Bound states of a network with five attractive vertices and four leads

The wires are AC, BK, CE, EF, IL, JK, LM of length 1; AB, AD, BJ, DG, EH, FI, GJ, HK of length 2. Half-infinite leads start at D, J and K (two of them). A continuous ψ has the energy ∫ψ′² + Σαψ(vertex)², with α = −1 at C; α = −1/2 at F, G, H and J; α = 0 at A, B, K and M; α = 1 at I and L; α = 3 at D and E. Count the levels λ = −κ² below the continuum, and bound them.

Bounds on λ and κ are rounded outwards (lower ones down, upper ones up), and for the supersolution κ coth κℓ is rounded down and κ/sinh κℓ up. Percentages and factors come from the printed bounds, and are rounded up.

For given vertex values, named after the vertices, the least energy is approached with ψ linear on the wires and nearly constant on the leads:

2A² + 2B² + C² + 4D² + 11E²/2 + F² + G²/2 + H²/2 + 5I²/2 + 3J²/2 + 5K²/2 + 3L² + M² − AB − 2AC − AD − BJ − 2BK − 2CE − DG − 2EF − EH − FI − GJ − HK − 2IL − 2JK − 2LM
= (M − L)² + 2(L − I/2)² + 2(I − F/4)² + (7/8)(F − 8E/7)² + (C − A − E)² + 4(D − A/8 − G/8)² + (47/14)(E − 14A/47 − 7H/47)² + (7/16)(G − A/7 − 8J/7)² + (20/47)(H − 7A/20 − 47K/40)² + (81/140)(A − 70B/81 − 10J/81 − 49K/162)² + (127/81)(B − 91J/254 − 373K/508)² + (365/508)(J − 1457K/730)² − (1349/730)K².

With one negative square, there is exactly one negative level.

Cutting every wire at its midpoint lowers all levels, and forcing ψ = 0 at a vertex's neighbours raises the lowest. Either way, each attractive vertex is left at the centre of a star, whose κ solves one equation.

vertex | cut star | pinned star
C | κ[2 tanh(κ/2)] = 1, κ ≤ 1.044 | unbound: Σ1/ℓ = 2 ≥ 1
F | κ[tanh(κ/2) + tanh(κ)] = 1/2, κ ≤ 0.602 | unbound: Σ1/ℓ = 3/2 ≥ 1/2
G, H | κ[2 tanh(κ)] = 1/2, κ ≤ 0.522 | unbound: Σ1/ℓ = 1 ≥ 1/2
J | κ[1 + tanh(κ/2) + 2 tanh(κ)] = 1/2, κ ≤ 0.292 | unbound: Σ1/ℓ = 2 ≥ 1/2

So λ₁ ≥ −1.09. No pinned star binds, though the network does.

For given vertex values, the least energy plus κ²∫ψ² is a quadratic form. Its matrix Q has the diagonal α + κ×(leads) + Σκ coth κℓ and the off-diagonals −κ/sinh κℓ. At κ = 0.19, (κ coth κℓ, κ/sinh κℓ) is (1.012, 0.995) for ℓ = 1; (0.523, 0.489) for ℓ = 2. Rounded down and applied to (70, 70, 101, 19, 33, 36, 94, 91, 9, 85, 68, 5, 5), Q gives

A: 2.058×70 − 0.489×(70 + 19) − 0.995×101 = 0.044
B: 2.058×70 − 0.489×(70 + 85) − 0.995×68 = 0.605
C: 1.024×101 − 0.995×(70 + 33) = 0.939
D: 4.236×19 − 0.489×(70 + 94) = 0.288
E: 5.547×33 − 0.995×(101 + 36) − 0.489×91 = 2.237
F: 1.035×36 − 0.995×33 − 0.489×9 = 0.024
G: 0.546×94 − 0.489×(19 + 85) = 0.468
H: 0.546×91 − 0.489×(33 + 68) = 0.297
I: 2.535×9 − 0.489×36 − 0.995×5 = 0.236
J: 1.748×85 − 0.489×(70 + 94) − 0.995×68 = 0.724
K: 2.927×68 − 0.995×(70 + 85) − 0.489×91 = 0.312
L: 3.024×5 − 0.995×(9 + 5) = 1.19
M: 1.012×5 − 0.995×5 = 0.085

Such a positive vector with no negative row (a supersolution) makes Q positive semidefinite, so λ₁ ≥ −0.0361. In general Q has one negative pivot for each level below −κ². Take the pivots from A to M.

At κ = 0.18 they are 2.05, 1.94, 0.511, 3.98, 3.55, 0.753, 0.481, 0.450, 2.20, 1.07, 0.0093, 1.65, 0.412, and at 0.179 the negative one is K's −0.0014, so −0.03240 ≤ λ₁ ≤ −0.03204.

Against that upper bound, κ² of the deepest cut star overstates the binding energy by at most a factor of 35, and the supersolution, with κ set just above the numerical ground state's, overstates it by at most 13%.

With R the inverse of the zero-energy form's matrix, changing one α by −1/Rᵥᵥ makes that form singular, and a level passes through zero.

vertex | α | Rᵥᵥ | the count becomes
A | 0 | 0.7098 | 2 for α < about −1.41
B | 0 | −0.3202 | 0 for α ≥ about 3.12
C | −1 | 2.166 | 2 for α < about −1.46
D | 3 | 310/1349 | 2 for α < −419/310 ≈ −1.35
E | 3 | 406/1349 | 2 for α < −131/406 ≈ −0.323
F | −1/2 | 1.536 | 2 for α < about −1.15
G | −1/2 | 0.8640 | 2 for α < about −1.66
H | −1/2 | 1198/1349 | 2 for α < −974/599 ≈ −1.63
I | 1 | 804/1349 | 2 for α < −545/804 ≈ −0.678
J | −1/2 | −0.7639 | 0 for α ≥ about 0.809
K | 0 | −0.5411 | 0 for α ≥ about 1.85
L | 1 | 0.6490 | 2 for α < about −0.541
M | 0 | 1.649 | 2 for α < about −0.606